Two equal rooms joined by two doors

The hard box 0 < x < 18, 0 < y < 9 has a thin hard wall at x = 9, open for 1 < y < 2 and 4 < y < 8. Bound the lowest levels of the continuum −∇².

Bounds, including those on the lowest level's shift, are rounded outwards (lower ones down, upper ones up). Gaps and the shift come from the printed numbers.

Without the wall, the first levels are 5π²/324 = 0.1523 and 2π²/81 = 0.243694. With the doors shut, the first is 2π²/81 = 0.243694. At energy E, the mode sin qy with q = mπ/9 has κ = √(q² − E), and with unit value at the wall and zero at both ends, its slope drops there by D = 2κ coth 9κ.

Weinstein's method lowers the levels by relaxing ψ = 0 on the wall to the single condition ∫gψ dy = 0. Take g = 2 on (0.75, 1), 3 on (2, 2.25), 3 on (2.25, 3.75), 12 on (3.75, 4), 7 on (8, 8.25) and 1 on (8.25, 9), so that G = ∫g sin qy dy = [2 cos(3q/4) − 2 cos(q) + 3 cos(2q) + 9 cos(15q/4) − 12 cos(4q) + 7 cos(8q) − 6 cos(33q/4) − cos(9q)]/q. At E = 0.21:

m | κ | D | G | G²/D ≤
1 | 0.296906i | −1.1706 | 8.0612 | −55.51
2 | 0.52668 | 1.0535 | 4.8259 | 22.11
3 | 0.9416 | 1.883 | 0.280 | 0.05
4 | 1.319 | 2.638 | −6.907 | 18.09
5 | 1.684 | 3.368 | 0.754 | 0.17
6 | 2.0436 | 4.087 | 0.477 | 0.06
7 | 2.400 | 4.800 | 3.654 | 2.79
8 | 2.7547 | 5.509 | −2.859 | 1.49
9 | 3.108 | 6.216 | 0.543 | 0.05
10 | 3.4604 | 6.921 | 1.654 | 0.40

The later terms add at most 8.12, for a total of at most −2.18. A negative total means that the constraint removes the one level below E, so λ₁ ≥ 0.21. From above, let ψ solve −∇²ψ = Eψ in each room. Across the doors it is piecewise linear, with 0 at the ends and 1 at 1.5, 4 at 4.5, 6 at 6 and 3 at 7.5. Its transform is F = [−2 sin(q) + 4 sin(3q/2) − 2 sin(2q) − 8 sin(4q) + 20/3 sin(9q/2) + 10/3 sin(6q) + 4 sin(15q/2) − 6 sin(8q)]/q². At E = 0.215:

m | κ | D | F | F²D ≤
1 | 0.30521i | −1.4654 | 13.5680 | −269.7
2 | 0.5219 | 1.044 | −10.303 | 110.9
3 | 0.9389 | 1.878 | −0.364 | 0.3
4 | 1.317 | 2.634 | 5.788 | 88.3
5 | 1.6826 | 3.365 | −1.496 | 7.6
6 | 2.0424 | 4.085 | −0.395 | 0.7
7 | 2.399 | 4.798 | −1.376 | 9.1
8 | 2.754 | 5.508 | 0.980 | 5.3
9 | 3.107 | 6.214 | −0.135 | 0.2
10 | 3.4597 | 6.919 | −0.627 | 2.8

The later terms add at most 35.5, for a total of at most −9. This has the sign of ∫|∇ψ|² − Eψ², so λ₁ ≤ 0.215. With several functions of each kind the sums become matrices, whose negative eigenvalues count the levels. The first row below starts afresh, with a constant g on each piece of wall and a single hat function in each door, and later rows subdivide these, most finely near the wall's tips. Levels that the first row already fixes to within 0.05% are left out.

functions g, ψ | λ₁ | λ₃ | λ₄ | λ₁'s gap/shift | time
3, 2 | 0.206 to 0.221 | 0.453 to 0.496 | 0.5987 to 0.6067 | 47% | 0.2 s
12, 8 | 0.2111 to 0.2134 | 0.4682 to 0.4745 | 0.6008 to 0.6025 | 7.3% | 0.2 s
22, 18 | 0.21184 to 0.21238 | 0.4700 to 0.4715 | 0.6013 to 0.6017 | 1.7% | 0.3 s
46, 38 | 0.212059 to 0.212113 | 0.4705 to 0.4708 | 0.6014 to 0.6015 | 0.17% | 0.7 s

The shift of λ₁ from the shut room is 0.03158 to 0.03164, and the table divides by the first. This shift is also the splitting from the lowest odd state, since that ignores the doors.